Cutting planes from counting electrons and coupling spins: 5 electrons in 6 orbitals of Si₄⁻ as a straight chain with spacing 2.20 Å

Si₄⁻, as a straight chain with spacing 2.20 Å. It lies along z. We keep 5 electrons in 6 delocalized ROHF/cc-pVDZ orbitals of the doublet, named by their main parts, and freeze the other 52. Filled in the mean field: 1 = s(Si1), 2 = πx(Si1–Si2). Half filled: 3 = py(Si1) + py(Si2) − py(Si3) − py(Si4). Empty: 4 = πy*(Si1–Si2) − πy*(Si3–Si4), 5 = πx*(Si1–Si2), 6 = πy*(Si1–Si2) + πy*(Si3–Si4).

H = Σ h_pq E_pq + ½ Σ (pq|rs)(E_pq E_rs − δ_qr E_ps), where E_pq = a_p†a_q + b_p†b_q, and a and b annihilate up and down electrons. Our bounds are for this finite model, defined by these rounded integrals, with h_pq = h_qp, (pq|rs) = (qp|rs) = (rs|pq) and all others zero. All energies are in millihartree.
h11 = −1397, h22 = −1070, h33 = −816, h44 = −725, h55 = −940, h66 = −609, h25 = −125, h34 = −229, h36 = −17, h46 = −292
(11|11) = 425, (11|22) = 255, (11|33) = 181, (11|44) = 208, (11|55) = 278, (11|66) = 180, (22|22) = 284, (22|33) = 191, (22|44) = 184, (22|55) = 280, (22|66) = 200, (33|33) = 206, (33|44) = 199, (33|55) = 192, (33|66) = 207, (44|44) = 212, (44|55) = 191, (44|66) = 202, (55|55) = 292, (55|66) = 206, (66|66) = 229
(12|12) = 26, (13|13) = 16, (14|14) = 32, (15|15) = 44, (16|16) = 19, (23|23) = 7, (24|24) = 5, (25|25) = 75, (26|26) = 5, (34|34) = 57, (35|35) = 4, (36|36) = 41, (45|45) = 6, (46|46) = 76, (56|56) = 7
(11|25) = 83, (11|34) = 85, (11|36) = 33, (11|46) = 98, (22|25) = −3, (22|34) = 42, (22|36) = −16, (22|46) = 62, (33|25) = −6, (33|36) = −8, (44|25) = 8, (44|36) = 13, (55|34) = 43, (55|36) = −14, (55|46) = 65, (66|25) = −22, (66|36) = −25
(12|15) = 32, (13|14) = 22, (13|16) = 16, (14|16) = 24, (23|24) = 3, (23|35) = 1, (23|45) = 5, (23|56) = 5, (24|26) = 4, (24|35) = 4, (24|45) = 3, (24|56) = 1, (25|34) = 29, (25|36) = 32, (25|46) = 19, (26|35) = 4, (26|45) = 1, (26|56) = −1, (34|46) = 54, (35|45) = 2, (45|56) = 6

How far can a lower bound on the energy E of the lowest doublet be raised by linear inequalities that can be derived by hand, with no new matrix conditions? The variational 2-RDM (two-electron reduced density matrix) lower bound, or bootstrap, is a semidefinite program. Its unknowns are the one- and two-body moments (expectation values), and it minimizes ⟨H⟩ under conditions that the true state meets. The moments that it finds, the minimizer, need not be those of any state. They can be taken real, and averaged over spin rotations and the changes of orbitals' signs that leave H unchanged. For an open shell, averaging over rotations makes the program smaller but the bound weaker. We start with the sum rules ⟨N⟩ = 5, ⟨E_pq N⟩ = 5⟨E_pq⟩ and ⟨S²⟩ = ¾, and with ⟨O†O⟩ ≥ 0 for every O that removes two electrons (the P condition), adds two (Q) or moves one (G). At each step we try several further conditions, and keep the cheapest that gains at least nine tenths as much as the best.

For orbital 1, say, n1 = E11, m1 = 2 − n1, q1 = n1 − 1, S1 is its spin, and z1, s1 and d1 project on zero, single and double occupation. A configuration lists the number of electrons in each orbital. The upper bound comes from a trial state, here the lowest doublet eigenvector, at −3380.339. Its main configurations, with their weights rounded down, are 221000 94.1%, 201020 3.4%, 210110 0.70%, 210011 0.52%, 021200 0.25%, 021101 0.22%. Numbers are computed in floating point unless they are called proved. Proved bounds are rounded outwards. Unproved energies and gains can be off by 1 in their last digit, as we round them so that they add up. Working uses the printed numbers, an expectation value given without working uses the unrounded moments, and a 0 may be a small number rounded.

Step 1. P, Q and G give −3386.167, which leaves a gap of 5.828. We show a few of the moments, rounded, in units of 10⁻⁴. We mostly pick ones that differ a lot from the trial state's, or that a test below depends on.
moment | meaning | trial state | minimizer
m2 | holes in πx(Si1–Si2) | 840 | 1430
q3 | excess electrons in orbital 3 | −99 | 450
z1 | s(Si1) empty | 105 | 201
q3n4 | excess electrons in orbital 3 times electrons in orbital 4 | −54 | −148
S1·S2 | spin correlation of s(Si1) and πx(Si1–Si2) | 0 | 25
E51² | a pair from s(Si1) to πx*(Si1–Si2) | −883 | −1575
E52E43 | electrons from πx(Si1–Si2) to πx*(Si1–Si2) and from orbital 3 to orbital 4 | −1106 | −1810
Against the trial state, the minimizer changes the terms of H that move no electrons by +12.61. Among the others, it saves most on moving two electrons from πx(Si1–Si2) and orbital 3 to orbital 4 and πx*(Si1–Si2) (−4.14), then a pair from s(Si1) to πx*(Si1–Si2) (−3.05), then two electrons from πx(Si1–Si2) and orbital 3 to πx*(Si1–Si2) and orbital 6 (−2.73).

To find the numbered tests, we scan thousands of simple inequalities at the minimizer, and pick a few that it breaks, favouring short ones with a large estimated gain.

(1) The spin of πx(Si1–Si2) can couple to s(Si1) only while that holds one electron, and S1·S2 is −¾ in a singlet and ¼ in a triplet. So S1·S2 ≤ ¼ s1.
⟨¼ s1 − S1·S2⟩ = ¼(15) − 25 = −21.25, which is impossible. The trial state gives 0.

(2) X = q3 + n4, the electrons in orbitals 3 and 4 less 1, takes integer values, so X² ≥ X.
⟨X⟩ = ⟨q3 + n4⟩ = 450 + 276 = 726
⟨X²⟩ = ⟨1 + n4 − s3 + 2 d4 + 2 q3n4⟩ = 10000 + 276 − 9531 + 2(74) + 2(−148) = 597
⟨½X(X − 1)⟩ = ½(597) − ½(726) = −64.5, which is impossible. The trial state gives 101. Mixing in 64.5/165.5 ≈ 39% of the trial state would repair it, so alone it can close at most that much of the gap.

(3) An odd number of electrons in orbitals 4 and 6 leaves a net spin. With Y = 2 q3 + n4 + n6 − 1 and T = S4 + S6, Y + 2Tz is odd, so its square is at least 1, and averaging over rotations gives 3Y² + 4T² ≥ 3.
⟨Y²⟩ = ⟨5 − 4 q3 − n4 − n6 − 4 s3 + 2 d4 + 2 d6 + 4 q3n4 + 4 q3n6 + 2 n4n6⟩ = 50000 − 4(450) − 276 − 123 − 4(9531) + 2(74) + 2(20) + 4(−148) + 4(−60) + 2(64) = 9161
⟨T²⟩ = ⟨¾ s4 + ¾ s6 + 2 S4·S6⟩ = ¾(129) + ¾(82) + 2(−42) ≈ 74
⟨3Y² + 4T² − 3⟩ = 3(9161) + 4(74) − 30000 = −2221, which is impossible. The trial state gives 1835. So alone it can close at most 2221/4056 ≈ 55% of the gap.

A condition's cost is its number of Lagrange multipliers: one for an equation or inequality, and r(r + 1)/2 for each spin block with r rows, which makes 2034 for P, Q and G. Its gain is the rise in the bound when we add it and solve again.
condition | cost | gain
(1) alone | 1 | 0.030
(2) alone | 1 | 0.076
(3) alone | 1 | 0.243
(2) for every choice of orbitals | 15 | 0.132
(1) for every choice of orbitals | 30 | 0.054
(3) for every choice of orbitals | 60 | 0.334
We keep (3) for every choice of orbitals, and the gap falls to 5.494.

Step 2.
moment | meaning | trial state | minimizer
q3 | excess electrons in orbital 3 | −99 | 387
m1n4 | holes in s(Si1) times electrons in orbital 4 | 196 | 383
S3·S5 | spin correlation of orbital 3 and πx*(Si1–Si2) | −1 | 89
S3·S6 | spin correlation of orbital 3 and orbital 6 | 0 | −57
E52E43 | electrons from πx(Si1–Si2) to πx*(Si1–Si2) and from orbital 3 to orbital 4 | −1106 | −1744

(4) Let T = S2 + S5, the spin of πx(Si1–Si2) and πx*(Si1–Si2), and R = S − T. They must couple to spin ½, so T·S = ½(S² + T² − R²) is 0 if T² = 0, and otherwise has these ranges: T² = ¾, −¼ to ¾; T² = 2, −½ to 1. So T² − T·S ≥ 0.
⟨T·R⟩ = ⟨S1·S2 + S2·S3 + S2·S4 + S2·S6 + S1·S5 + S3·S5 + S4·S5 + S5·S6⟩ = 10 + 71 + 46 + 18 + 2 + 89 + (−47) + (−22) = 167
With T·S = T² + T·R, ⟨T² − T·S⟩ = ⟨−T·R⟩ = −167, which is impossible. The trial state gives 8.5.

(5) The spin of orbital 6 can't pair fully with orbitals 3 and 4 at once. They have spin j ≤ 1, and its product with a spin ½ is at least −(j + 1)/2. So S6·(S3 + S4) ≥ −s6.
⟨s6 + S3·S6 + S4·S6⟩ = 80 + (−57) + (−38) = −15, which is impossible. The trial state gives 68. So alone it can close at most 15/83 ≈ 18% of the gap.

(6) An odd number of electrons in orbitals 1, 3, 4 and 6 leaves a net spin. With Y = m1 − q3 − n4 − n6 and T = S1 − S3 − S4 − S6, Y + 2Tz is odd, so 3Y² + 4T² ≥ 3.
⟨Y²⟩ = ⟨1 + m1 + n4 + n6 + 2 z1 − s3 + 2 d4 + 2 d6 − 2 m1q3 − 2 m1n4 − 2 m1n6 + 2 q3n4 + 2 q3n6 + 2 n4n6⟩ = 10000 + 399 + 254 + 115 + 2(192) − 9502 + 2(68) + 2(17) − 2(119) − 2(383) − 2(176) + 2(−85) + 2(−33) + 2(63) = 354
⟨T²⟩ = ⟨¾ s1 + ¾ s3 + ¾ s4 + ¾ s6 − 2 S1·S3 − 2 S1·S4 − 2 S1·S6 + 2 S3·S4 + 2 S3·S6 + 2 S4·S6⟩ = ¾(14) + ¾(9502) + ¾(118) + ¾(80) − 2(−6) − 2(6) − 2(1) + 2(−100) + 2(−57) + 2(−38) = 6893.5
⟨3Y² + 4T² − 3⟩ = 3(354) + 4(6893.5) − 30000 = −1364, which is impossible. The trial state gives 303. So alone it can close at most 1364/1667 ≈ 82% of the gap.

condition | cost | gain
(4) alone | 1 | 0.299
(5) alone | 1 | 0.019
(6) alone | 1 | 0.266
(2) alone | 1 | 0.000
(4) for every choice of orbitals | 15 | 0.299
(2) for every choice of orbitals | 15 | 0.000
(5) for every choice of orbitals | 60 | 0.048
The last addition has cut the gain of (2) for every choice of orbitals from 0.132 to 0.000. We keep (4) alone, and the gap falls to 5.195.

Step 3.
moment | meaning | trial state | minimizer
q3 | excess electrons in orbital 3 | −99 | 257
m1m2 | holes in s(Si1) times holes in πx(Si1–Si2) | 17 | 569
m2n5 | holes in πx(Si1–Si2) times electrons in πx*(Si1–Si2) | 1538 | 1822
S1·S3 | spin correlation of s(Si1) and orbital 3 | 0 | 44
E52E43 | electrons from πx(Si1–Si2) to πx*(Si1–Si2) and from orbital 3 to orbital 4 | −1106 | −1687

(7) The spin of orbital 3 can couple to s(Si1) only while that holds one electron. So S1·S3 ≤ ¼ s1.
⟨¼ s1 − S1·S3⟩ = ¼(18) − 44 = −39.5, which is impossible. The trial state gives 0.

(8) An odd number of electrons in s(Si1) and orbital 6 leaves a net spin. With Y = m1 + 2 m2 − 2 n5 − n6 − 1 and T = S1 − S6, Y + 2Tz is odd, so 3Y² + 4T² ≥ 3.
⟨Y²⟩ = ⟨1 − m1 + 8 n5 + 3 n6 + 2 z1 + 8 z2 + 8 d5 + 2 d6 + 4 m1m2 − 4 m1n5 − 2 m1n6 − 8 m2n5 − 4 m2n6 + 4 n5n6⟩ = 10000 − 398 + 8(995) + 3(119) + 2(190) + 8(396) + 8(402) + 2(16) + 4(569) − 4(642) − 2(187) − 8(1822) − 4(140) + 4(145) = 9493
⟨T²⟩ = ⟨¾ s1 + ¾ s6 − 2 S1·S6⟩ = ¾(18) + ¾(87) − 2(2) ≈ 75
⟨3Y² + 4T² − 3⟩ = 3(9493) + 4(75) − 30000 = −1221, which is impossible. The trial state gives 1226. So alone it can close at most 1221/2447 ≈ 50% of the gap.

(9) While s(Si1) holds one electron, the other orbitals have spin 0 or 1, to make ½ in all. Then S1·S = ½(S² + S1² − (S − S1)²) is ¾ or −¼. So S1·S ≤ ¾ s1.
⟨S1·S⟩ = ⟨¾ s1 + S1·S2 + S1·S3 + S1·S4 + S1·S5 + S1·S6⟩ = ¾(18) + 15 + 44 + 4 + 4 + 2 = 82.5
⟨¾ s1 − S1·S⟩ = ¾(18) − 82.5 = −69, which is impossible. The trial state gives 0.

condition | cost | gain
(7) alone | 1 | 0.046
(8) alone | 1 | 0.268
(9) alone | 1 | 0.126
(6) alone | 1 | 0.159
(9) for every choice of orbitals | 6 | 0.126
(7) for every choice of orbitals | 30 | 0.075
(5) for every choice of orbitals | 60 | 0.000
We keep (8) alone, and the gap falls to 4.927.

Step 4.
moment | meaning | trial state | minimizer
d5 | πx*(Si1–Si2) doubly occupied | 375 | 403
q3 | excess electrons in orbital 3 | −99 | 233
m1n5 | holes in s(Si1) times electrons in πx*(Si1–Si2) | 102 | 608
S2·S5 | spin correlation of πx(Si1–Si2) and πx*(Si1–Si2) | −86 | −138
E52E43 | electrons from πx(Si1–Si2) to πx*(Si1–Si2) and from orbital 3 to orbital 4 | −1106 | −1620
Against the trial state, the minimizer changes the terms of H that move no electrons by +10.28. Among the others, it saves most on moving two electrons from πx(Si1–Si2) and orbital 3 to orbital 4 and πx*(Si1–Si2) (−3.17), then two electrons from πx(Si1–Si2) and orbital 3 to πx*(Si1–Si2) and orbital 6 (−2.69), then a pair from s(Si1) to πx*(Si1–Si2) (−2.62).

(10) The spin of πx*(Si1–Si2) can't pair fully with πx(Si1–Si2) and orbital 4 at once. They have spin j ≤ 1. So S5·(S2 + S4) ≥ −s5.
⟨s5 + S2·S5 + S4·S5⟩ = 152 + (−138) + (−51) = −37, which is impossible. The trial state gives 21.4. So alone it can close at most 37/58.4 ≈ 63% of the gap.

(11) The spin of πx(Si1–Si2) can couple to πx*(Si1–Si2) only while that holds one electron. So S2·S5 ≥ −¾ s5.
⟨¾ s5 + S2·S5⟩ = ¾(152) + (−138) = −24, which is impossible. The trial state gives 8.5. So alone it can close at most 24/32.5 ≈ 74% of the gap.

(12) An odd number of electrons in s(Si1), πx(Si1–Si2) and πx*(Si1–Si2) leaves a net spin. With Y = m1 + m2 − n5 − 1 and T = S1 − S2 − S5, Y + 2Tz is odd, so 3Y² + 4T² ≥ 3.
⟨Y²⟩ = ⟨1 − m1 − m2 + 3 n5 + 2 z1 + 2 z2 + 2 d5 + 2 m1m2 − 2 m1n5 − 2 m2n5⟩ = 10000 − 377 − 1210 + 3(958) + 2(185) + 2(406) + 2(403) + 2(497) − 2(608) − 2(1726) = 9601
⟨T²⟩ = ⟨¾ s1 + ¾ s2 + ¾ s5 − 2 S1·S2 − 2 S1·S5 + 2 S2·S5⟩ = ¾(6) + ¾(398) + ¾(152) − 2(10) − 2(−9) + 2(−138) = 139
⟨3Y² + 4T² − 3⟩ = 3(9601) + 4(139) − 30000 = −641, which is impossible. The trial state gives 68.

condition | cost | gain
(10) alone | 1 | 0.021
(11) alone | 1 | 0.014
(12) alone | 1 | 0.155
(6) alone | 1 | 0.075
(9) alone | 1 | 0.180
(10), (11) and (12) | 3 | 0.155
(11) for every choice of orbitals | 30 | 0.014
(10) for every choice of orbitals | 60 | 0.021
(12) for every choice of orbitals | 60 | 0.158
We keep (9) alone, and the gap falls to 4.747.

Step 5.
moment | meaning | trial state | minimizer
q3 | excess electrons in orbital 3 | −99 | 154
m1m2 | holes in s(Si1) times holes in πx(Si1–Si2) | 17 | 426
m1n5 | holes in s(Si1) times electrons in πx*(Si1–Si2) | 102 | 532
m2n5 | holes in πx(Si1–Si2) times electrons in πx*(Si1–Si2) | 1538 | 1754
E52E43 | electrons from πx(Si1–Si2) to πx*(Si1–Si2) and from orbital 3 to orbital 4 | −1106 | −1582

(13) An odd number of electrons in s(Si1), πx(Si1–Si2) and πx*(Si1–Si2) leaves a net spin. With Y = m1 + m2 − n5 − 1 and T = S1 + S2 + S5, Y + 2Tz is odd, so 3Y² + 4T² ≥ 3.
⟨Y²⟩ = ⟨1 − m1 − m2 + 3 n5 + 2 z1 + 2 z2 + 2 d5 + 2 m1m2 − 2 m1n5 − 2 m2n5⟩ = 10000 − 368 − 1167 + 3(971) + 2(176) + 2(422) + 2(398) + 2(426) − 2(532) − 2(1754) = 9650
⟨T²⟩ = ⟨¾ s1 + ¾ s2 + ¾ s5 + 2 S1·S2 + 2 S1·S5 + 2 S2·S5⟩ = ¾(15) + ¾(323) + ¾(176) + 2(−15) + 2(4) + 2(−131) = 101.5
⟨3Y² + 4T² − 3⟩ = 3(9650) + 4(101.5) − 30000 = −644, which is impossible. The trial state gives 68.

condition | cost | gain
(13) alone | 1 | 0.054
(10), (11) and (12) | 3 | 0.075
(13) for every choice of orbitals | 20 | 0.055
(12) for every choice of orbitals | 60 | 0.075
We keep (10), (11) and (12), and the gap falls to 4.672.

Erdahl's T1 condition is ⟨O†O + OO†⟩ ≥ 0 for any sum O of products of three annihilators. The three-body terms cancel. T2 is like T1, but for products of a creator followed by two annihilators. T2′ extends T2 by letting each of its two squares add its own single annihilators, on any of the same orbitals, to O.
These five additions cost 66, and close 20% of the gap. Leaving out each addition in turn would lose 0.001, 0.473, 0.304, 0.100 and 0.075. For comparison, P, Q and G would leave 2.269 with all of T1 at a cost of 2695, or 0.389 with all of T2′ at a cost of 30201. On top of all of T2′, our inequalities would add next to nothing.

For the member of the multiplet with Sz = S, which S₊ annihilates, instead of the average over rotations, P, Q and G alone would cost 5772 and leave an energy gap of 2.299.

For the conditions that we kept, the Lagrange multipliers write H as a constant plus terms with nonnegative expectation values (a sum-of-squares certificate, too long to print). Rounding them and the trial state, checking in exact arithmetic and rounding the result outwards proves −3385.012 ≤ E ≤ −3380.339.
Evaluating the certificate in the trial state shows where the remaining gap is, rounded so as to add up: 0.628 in P, 0.808 in Q, 2.649 in G, 0.042 in (3) for every choice of orbitals, 0.036 in (4), 0.488 in (8) and 0.021 in (10), (11) and (12). The other condition has under 0.001.